Nucleation of superconductivity in a film in a stepped magnetic field

The linearized Ginzburg–Landau operator H = −∂²/∂x² + (−i∂/∂y − A(x))² + V(x) acts in the continuum strip, with ∂ψ/∂x = 0 at x = 0 and ∂ψ/∂x = 0 at x = 1. The field B = A′ is 1 for 0 < x < 0.5 and 2 for 0.5 < x < 1, and A(0) = 0. V is −0.5 for 0.5 < x < 1, and otherwise 0. Enclose E, the bottom of the spectrum.

Bounds are rounded outwards (lower ones down, upper ones up), and the least values of G and the parabolas' minima are rounded down. Gaps come from the printed numbers.

Here A = x and 2x − 0.5 in turn. For ψ = e^(iky)f(x), the potential for f is (A − k)² + V, with lowest level E(k).

From above, take f = 15 + 2x − x² on 0 < x < 1.
x | ∫f² | ∫f′² | ∫Af² | ∫A²f²
0 to 0.5 | 57053/480 | 7/6 | 57977/1920 | 136291/13440
0.5 to 1 | 60803/480 | 1/6 | 30481/240 | ≈137.870
The best k is ⟨A⟩ ≈ 0.6402, with energy 0.0054 + 0.6028 − 0.4099 − 0.2580 (the last from V), so E ≤ −0.059.

At k = 0.6, for any continuous F, expanding ∫(f′ + Ff)² ≥ 0 bounds E(k) by the least of G = F′ − F² + (A − 0.6)² + V.
x | F | G | least
0 to 0.25 | −0.32x | 0.04 − 1.2x + 0.8976x² | −0.204
0.25 to 0.5 | −0.03 − 0.2x | 0.1591 − 1.212x + 0.96x² | −0.207
0.5 to 0.75 | −0.29 + 0.32x | 0.9459 − 4.2144x + 3.8976x² | −0.194
0.75 to 1 | −0.14 + 0.12x | 0.8104 − 4.3664x + 3.9856x² | −0.223
The boundary terms have the right sign, as F(0) = 0 ≥ 0 and F(1) = −0.02 ≤ 0, so E(0.6) ≥ −0.223, against an uncertified estimate of −0.060.

A ranges from 0 to 1.5, and beyond those k the potential only rises. In between, E(k) − k² is a minimum of functions linear in k, so it's concave and lies above its chords. Fine step potentials bound E(k) at each node:
k | E(k) ≥ | parabola below E back to the last node (rounded) | its minimum
0 | 0.318 | – | –
0.6 | −0.060 | k² − 1.2300k + 0.3180 | −0.060 at 0.6
1.5 | 0.621 | k² − 1.3433k + 0.3860 | −0.066 at 0.67
The weakest stretch, 0.6 to 1.5, gives E ≥ −0.066.

Finite elements at k = 0.641 give E ≤ −0.06144. Adding nodes where the bound is weakest, with each E(k) bounded to five places:
nodes | weakest k | lower | gap/max abs(B) | seconds
2 | 0.65 | −0.103 | 0.021 | 0.02
4 | 0.65 | −0.06203 | 3.0e-4 | 0.04
5 | 0.65 | −0.06157 | 6.5e-5 | 0.05
With 5 nodes, the parabolas stay above the unrounded upper bound outside [0.6, 0.8], so any minimizing k lies there.

At k = 0.641, ⟨x⟩ ≈ 0.51, ⟨(A − k)²⟩ ≈ 0.193 and E″ ≈ 1.9, and the regions hold 0.4824 and 0.5176 of the state (uncertified). The commutator bound H ≥ B + V ≥ 1 is false here, as it omits a boundary term.